Ranking 4 shapes of H₇⁶⁺

Shape I: Sites 1–7 are fixed in the xy plane at (0,1), (1,0), (2,1), (3,0), (4,1), (5,0) and (6,1), with x in units of 0.45 and y in units of 0.45√3.
Shape II: Sites 1–7 are fixed in the xy plane at (0,1), (1,0), (1,2), (2,1), (3,0), (3,2) and (4,1), with x in units of 0.45 and y in units of 0.45√3.
Shape III: Sites 1–7 are fixed in the xy plane at (0,2), (1,1), (2,0), (2,2), (4,0), (5,1) and (7,1), with x in units of 0.45 and y in units of 0.45√3.
Shape IV: Sites 1–7 are fixed in the xy plane at (0,2), (1,1), (2,0), (2,2), (2,4), (3,3) and (4,2), with x in units of 0.45 and y in units of 0.45√3.
Each site holds a proton. An electron in ℝ³ has H = −½Δ − Σ Zᵢ/rᵢ in atomic units, Zᵢ being the 7 charges and rᵢ its distances to them. How do I, II, III and IV rank by the ground energy E, and by E + U with the nuclear repulsion U?

Bounds are rounded outwards (lower ones down, upper ones up). Differences and the percentage come from the printed bounds.

First, each one's point group, its repulsion, and the upper bound from an atomic orbital exp(−Zᵢrᵢ) on the best site:
I (C₂v): U = 11/0.9 + 4/√2.43 + 3/1.8 + 2/√5.67 + 1/2.7 is in [17.6651, 17.6652]. Site 4 feels the potential 4/0.9 + 2/1.56 ≈ 5.73, and gives E ≤ −4.68.
II (D₆h): U = 12/0.9 + 6/√2.43 + 3/1.8 is in [18.8490, 18.8491]. Site 4 feels the potential 6/0.9 ≈ 6.67, and gives E ≤ −5.07.
III (Cs): U = 7/0.9 + 5/√2.43 + 3/1.8 + 4/√5.67 + 1/2.7 + 1/√10.53 is in [15.0103, 15.0104]. Site 2 feels the potential 3/0.9 + 1/1.56 + 1/1.8 + 1/2.7 ≈ 4.90, and gives E ≤ −4.23.
IV (C₂h): U = 8/0.9 + 4/√2.43 + 6/1.8 + 2/√5.67 + 1/√9.72 is in [15.9488, 15.9489]. Site 4 is as in I.

By Lieb's monotonicity theorem, E can't fall if none of the 21 distances shrinks.
E(I) ≤ E(III): sending I's sites 1–7 to III's 1, 2, 4, 3, 5, 6, 7 stretches R₁₄ from 1.56 to 1.8, R₁₅ from 1.8 to 2.38, R₁₇ from 2.7 to 3.24, R₂₇ from 2.38 to 2.7, R₃₄ from 0.9 to 1.56, R₃₅ from 0.9 to 1.8 and 4 more.
E(I) ≤ E(IV): sending I's sites 1–7 to IV's 3, 2, 1, 4, 7, 6, 5 stretches R₁₃ from 0.9 to 1.8, R₁₇ from 2.7 to 3.12, R₃₅ from 0.9 to 1.8 and R₅₇ from 0.9 to 1.8.
E(II) ≤ E(III): sending II's sites 1–7 to III's 1, 2, 7, 4, 3, 6, 5 stretches R₁₃ from 0.9 to 3.24, R₁₅ from 1.56 to 1.8, R₁₆ from 1.56 to 2.38, R₁₇ from 1.8 to 2.38, R₂₃ from 1.56 to 2.7, R₃₄ from 0.9 to 2.38 and 4 more.
E(II) ≤ E(IV): sending II's sites 1–7 to IV's 1, 2, 5, 4, 3, 6, 7 stretches R₁₃ from 0.9 to 1.8, R₁₅ from 1.56 to 1.8, R₂₃ from 1.56 to 2.38, R₃₄ from 0.9 to 1.56, R₃₅ from 1.8 to 3.12, R₃₇ from 1.56 to 1.8 and 3 more.

Write E = −k²/2. Relative to −½Δ + k²/2, each k/rᵢ has the eigenvalue 1/n on the nth shell of Sturmians (hydrogen orbitals with exponent k) about its site. Raising these to 1/(N+1) past shell N can only strengthen the attraction, and dropping them only weaken it, so finite matrices enclose E (Birman–Schwinger). The table has these enclosures, and how many of the 6 pairs they order.
N | I | II | III | IV | by E | by E+U | time
2 | [−6.59, −4.52] | [−6.79, −4.91] | [−6.01, −3.71] | [−6.26, −4.07] | 0 | 2 | 0.1 s
4 | [−6.14, −5.90] | [−6.492, −6.392] | [−5.35, −5.00] | [−5.74, −5.49] | 6 | 6 | 0.1 s
6 | [−6.107, −6.070] | [−6.477, −6.456] | [−5.289, −5.228] | [−5.710, −5.672] | 6 | 6 | 0.3 s
9 | [−6.0996, −6.0908] | [−6.4717, −6.4647] | [−5.279, −5.265] | [−5.7027, −5.6933] | 6 | 6 | 1.6 s

With the best bounds above, the differences in E are I − II in [0.365, 0.381], IV − I in [0.388, 0.407] and III − IV in [0.414, 0.438]. So II < I < IV < III. The widest enclosure is 1.2% of the least difference between II and III, 1.1857. The differences in E + U are IV − III in [0.500, 0.525], I − IV in [1.309, 1.329] and II − I in [0.802, 0.819]. So III < IV < I < II.